Exactly solvable pieces for the spin-1/2 Heisenberg model on the trellis lattice, J = (1/3, 1, 1/2)

Spins 1/2 sit on the infinite trellis lattice (3³.4²). Its 2D cell has two sites (A1, A2), and A1(1,0) is A1 shifted by (1,0) cells. Each cell's five bonds form three symmetry classes:
class 1, J₁ = 1/3: A1–A1(1,0), A2–A2(1,0) (making chains)
class 2, J₂ = 1: A1–A2, A1–A2(1,0) (making chains)
class 3, J₃ = 1/2: A1–A2(0,1) (making dimers)
H = Σ J Sᵢ·Sⱼ counts each bond once, with ħ = 1. Bound the ground-state energy per site, e.

Decimal bounds are rounded outwards (lower ones down, upper ones up). Gaps and percentages come from the printed numbers.

Let cₖ be the mean of ⟨S·S⟩ over class k. The classes have 1, 1 and 1/2 bonds per site, so e = (1/3)c₁ + c₂ + (1/4)c₃. An operator inequality on a small piece, averaged over its symmetry copies, constrains c₁, c₂ and c₃ in any state. Minimizing e under such constraints gives a lower bound. A piece's sites are numbered as listed, and a sum of spins shares its letter with its quantum number.

Single bonds allow −3/4 ≤ c₁, c₂, c₃ ≤ 1/4, so e ≥ −19/16, with the optimum c = (−3/4, −3/4, −3/4).

Stars.
(a) On the three-arm star {A1, A2, A2(1,0), A2(0,1)}, K = S₂+S₃+S₄ and T = S₁+K give S₁·K = (1/2)T(T+1) − (1/2)K(K+1) − 3/8, with minimum −5/4 at (K, T) = (3/2, 1) (next −3/4 at (1/2, 0), then 1/4 at (1/2, 1)). Its bonds 1–2, 1–3 (class 2) and 1–4 (class 3) give 2c₂ + c₃ ≥ −5/4, which the last optimum's −9/4 violates.
(b) The three-arm star {A1, A2, A1(1,0), A2(1,0)} has the levels of (a). Its bonds 1–3 (class 1) and 1–2, 1–4 (class 2) give c₁ + 2c₂ ≥ −5/4, which the last optimum's −9/4 violates.
(c) On the four-arm star {A1, A2, A1(1,0), A1(−1,0), A2(1,0)}, K = S₂+S₃+S₄+S₅ and T = S₁+K give S₁·K = (1/2)T(T+1) − (1/2)K(K+1) − 3/8, with minimum −3/2 at (K, T) = (2, 3/2) (next −1 at (1, 1/2), then 0 at (0, 1/2)). Its bonds 1–3, 1–4 (class 1) and 1–2, 1–5 (class 2) give 2c₁ + 2c₂ ≥ −3/2, which the last optimum's −3 violates.
By (a), (b) and (c), e = (1/4)(2c₂ + c₃) + (1/6)(c₁ + 2c₂) + (1/12)(2c₁ + 2c₂) ≥ −5/16 − 5/24 − 1/8 = −31/48, now at c = (−1/4, −1/2, −1/4).

Simplices.
(d) On the triangle {A1, A2, A2(1,0)}, T = S₁+S₂+S₃ gives S₁·S₂ + S₁·S₃ + S₂·S₃ = (1/2)T(T+1) − 9/8, with minimum −3/4 at T = 1/2 (next 3/4 at 3/2). Its bonds 2–3 (class 1) and 1–2, 1–3 (class 2) give c₁ + 2c₂ ≥ −3/4, which the last optimum's −5/4 violates.
By c₃ ≥ −3/4, (a) and (d), e = (1/12)c₃ + (1/6)(2c₂ + c₃) + (1/3)(c₁ + 2c₂) ≥ −1/16 − 5/24 − 1/4 = −25/48, now at c = (−1/4, −1/4, −3/4).

Complete multipartite pieces gain nothing, as c = (−1/4, −1/4, −3/4) still satisfies both inequalities kept for these pieces: 2c₁ + 2c₂ ≥ −2, from equal weights on the square {A1, A2, A1(−1,0), A2(1,0)} (opposite corners first); and 2c₁ + 2c₃ ≥ −2, from equal weights on the square {A1, A2(1,1), A1(1,0), A2(0,1)} (opposite corners first).

Pieces with weighted inner bonds.
(e) On the tailed triangle {A1, A2(0,1), A2, A2(1,0)}, K = S₃+S₄, L = S₂+K and T = S₁+L give 2S₁·L + S₃·S₄ = T(T+1) − L(L+1) + (1/2)K(K+1) − 3/2, with minimum −9/4 at (K, L, T) = (0, 1/2, 0) and (1, 3/2, 1) (next −5/4 at (1, 1/2, 0)). Its bonds 3–4 (class 1), 1–3, 1–4 (class 2) and 1–2 (class 3), counted with their weights, give c₁ + 4c₂ + 2c₃ ≥ −9/4, which the last optimum's −11/4 violates.
By (a), (d) and (e), e = (1/12)(2c₂ + c₃) + (1/4)(c₁ + 2c₂) + (1/12)(c₁ + 4c₂ + 2c₃) ≥ −5/48 − 3/16 − 3/16 = −23/48, now at c = (1/4, −1/2, −1/4).

Trial states give upper bounds.
Point the spins in a plane, with A1 at 0°, A2 at 135°, and turn them by 90° and 45° per cell along the two axes. Then c₁ = (1/4)cos 90°, c₂ = (1/4)cos 135° and c₃ = (1/4)cos 180°, so e ≤ −0.2392.
Put A2 down and A1 up in every cell. Then 0 of 2, 2 of 2 and 1 of 1 bonds are antiparallel, so c = (1/4, −1/4, −1/4) and e ≤ −11/48 < −0.2291.
On each antiparallel bond of class 2, with i up and j down, now apply exp(−2iθ SˣᵢSʸⱼ), and write s = sin θ, u = cos θ. These gates commute, and a partner of spin S shortens a site's mean spin by u^(2S). Summing 2S over a site's partners gives m = 2. With g = uᵐ⁻¹, a gated bond's ⟨S·S⟩ is multiplied by gᵢgⱼ + s(gᵢ + gⱼ), and any other's by u^(2S) for each partner that its ends don't share:
  c₁ = (1/4)u²
  c₂ = −(1/4)u² − (1/2)su
  c₃ = −(1/4)u⁴
At s = 0.52, c ≈ (0.1824, −0.4045, −0.1331) and e ≤ −0.3769.
Or isolate the bond {A1, A2}, repeated in every cell. Rotation-averaged ground states make all other bonds vanish. So e ≤ (−3/4)/2 = −3/8 = −0.375.

Each row keeps the pieces above it, except in the last column. Gaps run from the exact fractions above to the −0.3769 of the gated state, relative to its magnitude.
pieces added | inequalities kept for these pieces (the strongest for each left side) | e ≥ | gap | e ≥ from these and single bonds
single bonds | 6 | −1.1875 | 215% | −1.1875
stars | 13 | −0.6459 | 71% | −0.6459
simplices | 1 | −0.5209 | 38% | −0.6042
complete multipartite pieces | 2 | −0.5209 | 38% | −1.0209
pieces with weighted inner bonds | 30 | −0.4792 | 27% | −0.4792
The last column also rests on:
  2c₁ + 4c₂ ≥ −3/2, from weights 2 (3–4) and 1 (1–3, 1–4, 2–3, 2–4) on the braced square {A1(−1,0), A2(1,0), A1, A2}
  for simplices, e = (1/6)(−c₁) + (1/4)c₃ + (1/2)(c₁ + 2c₂) ≥ −1/24 − 3/16 − 3/8 = −29/48
  for complete multipartite pieces, e = (2/3)c₂ + (1/4)c₃ + (1/6)(2c₁ + 2c₂) ≥ −1/2 − 3/16 − 1/3 = −49/48
  for pieces with weighted inner bonds, e = (1/24)(−c₁) + (1/8)(2c₁ + 4c₂) + (1/8)(c₁ + 4c₂ + 2c₃) ≥ −1/96 − 3/16 − 9/32 = −23/48
Of the inequalities kept in all rows together, 38 aren't printed above, as no bound in the table needs them.

So −0.4792 ≤ e ≤ −0.3769. The gated state leaves slack 0.3079 in (a), 0.1234 in (d) and 0.5482 in (e). Multiplied by 1/12, 1/4 and 1/12, that is 25%, 30% and 45% of the gap of 0.1023. With e ≤ −0.3769, single bonds and the lettered inequalities force −0.500 ≤ c₂ ≤ 0.061; c₃ ≤ 0.160.

Varying J₁ alone also uses:
  2c₁ ≥ −1, from equal weights on the two-arm star {A1, A1(1,0), A1(−1,0)}
  5c₁ + 4c₂ ≥ −11/4, from weights 2 (1–2, 1–3, 1–4, 1–5) and 1 (4–5) on the 5-site piece {A1, A1(1,0), A1(−1,0), A2, A2(1,0)}
  4c₁ + 6c₂ ≥ −5/2, from weights 2 (1–2, 1–3, 1–4, 1–5) and 1 (2–3, 4–5) on the bow tie {A1, A2, A1(−1,0), A1(1,0), A2(1,0)}
  5c₁ + 4c₂ + 2c₃ ≥ −13/4, from weights 2 (1–2, 1–3, 1–4, 1–5, 1–6) and 1 (5–6) on the 6-site piece {A1, A1(1,0), A1(−1,0), A2(0,1), A2, A2(1,0)}
  4c₁ + 6c₂ + 2c₃ ≥ −3, from weights 2 (1–2, 1–3, 1–4, 1–5, 1–6) and 1 (3–4, 5–6) on the 6-site piece {A1, A2(0,1), A2, A1(−1,0), A1(1,0), A2(1,0)}
The bound is then a broken line:
J₁ | optimal c | e ≥
0 to 3/8 | (1/4, −1/2, −1/4) | −9/16 + (1/4)J₁
3/8 to 5/8 | (0, −3/8, −3/8) | −15/32
5/8 to 2/3 | (−1/4, −1/4, −1/4) | −5/16 − (1/4)J₁
2/3 to 5/4 | (−13/28, −3/28, −1/4) | −19/112 − (13/28)J₁
5/4 to 2 | (−1/2, −1/16, −1/4) | −1/8 − (1/2)J₁